Particular solutions in a convex hexagon

The vertices are A(0, 0), B(4, 0), C(4, 1), D(2, 2), E(1, 2) and F(0, 1), anticlockwise. Enclose the lowest eigenvalues of the continuum −∇² with hard walls.

Bounds are rounded outwards (lower ones down, upper ones up), and the relative error ε is rounded up.

In polar coordinates about a corner, with θ = 0 on the next side and continuous across the polygon, write [ν] = J_ν(1.93r) sin νθ. If ν is a multiple of 180°/angle, this vanishes on both adjacent sides. The sum u of the terms below solves −∇²u = 1.93²u exactly, and is fitted to be small on the walls. Every fit starts from an accurate finite-element estimate of the level.

corner | angle | terms | r, θ at (1.6, 1) | value there
A | 90° | 0.04[2] − 2.79[4] | 1.887, 32.0° | −0.4815
B | 90° | 2.73[2] + 0.2[4] | 2.600, 67.4° | −0.0002
C | 116.57° | 0.57[1.544] − 1.42[3.088] | 2.400, 26.6° | −0.6004
D | 153.43° | 1.8[1.173] − 0.7[2.346] + 0.25[3.519] | 1.077, 68.2° | 0.9088
E | 135° | 0.6[4/3] + 0.37[8/3] | 1.166, 76.0° | 0.2848
F | 135° | 1.56[4/3] − 0.93[8/3] | 1.600, 90.0° | 0.8905

side | u at its midpoint, corner by corner | proved bound on its size along the side
AB | −0.1184 + 0.2422 − 0.0383 − 0.0971 = −0.0116 | 0.018
BC | 0.0657 + 0.0368 − 0.0421 − 0.0603 = 0.0001 | 0.0029
CD | −0.7602 + 1.1907 − 0.0783 − 0.3530 = −0.0008 | 0.0054
DE | 0.574 − 0.758 − 0.140 + 0.327 = 0.003 | 0.021
EF | 0.384 − 0.522 + 0.045 + 0.092 = −0.001 | 0.027
FA | −0.1085 + 0.3771 − 0.3944 + 0.1283 = 0.0025 | 0.0085

On the disc of radius 1 about (1.6, 1), the angular mean of u is 1.002 J₀(1.93r), whose square integrates to 1.002²π×1²(J₀² + J₁²), with J₀ = 0.264 and J₁ = 0.580 at the rim. So ‖u‖ ≥ 1.13. Then ε = (wall maximum)√area/‖u‖ ≤ 0.027√6.5/1.13 ≤ 0.061, and Moler–Payne puts a level between 1.93²/(1 ± ε), in [3.51, 3.97]. It is λ₁, since finite elements prove λ₂ ≥ 6.43. Longer sums, with the wavenumber refitted, give:

terms | relative error ε | lower | upper | time
16 | 0.030 | 3.59 | 3.82 | 0.2 s
24 | 0.0039 | 3.693 | 3.723 | 0.2 s
32 | 5.5×10⁻⁵ | 3.70774 | 3.70816 | 0.3 s
40 | 7.3×10⁻⁶ | 3.707920 | 3.707975 | 0.3 s
48 | 2.5×10⁻⁶ | 3.707937 | 3.707957 | 0.5 s

With one corner left out and all 32 terms placed at the others, ε is 0.030 without D (ν = 1.173), 0.020 without E (ν = 4/3), 0.015 without F (ν = 4/3), 0.0041 without C (ν = 1.544), 7.9×10⁻⁵ without A (ν = 2) and 7.0×10⁻⁵ without B (ν = 2).

Higher levels are enclosed in the same way, and numbered by finite-element bounds on their neighbours.

level | the one before ≤ | the next ≥ | ε, 48 terms | enclosure
2 | 3.71 | 9.61 | 3.6×10⁻⁶ | 6.491483 to 6.491531
3 | 6.50 | 11.8 | 1.3×10⁻⁵ | 9.72762 to 9.72788
4 | 9.73 | 13.9 | 5.7×10⁻⁶ | 11.97536 to 11.97550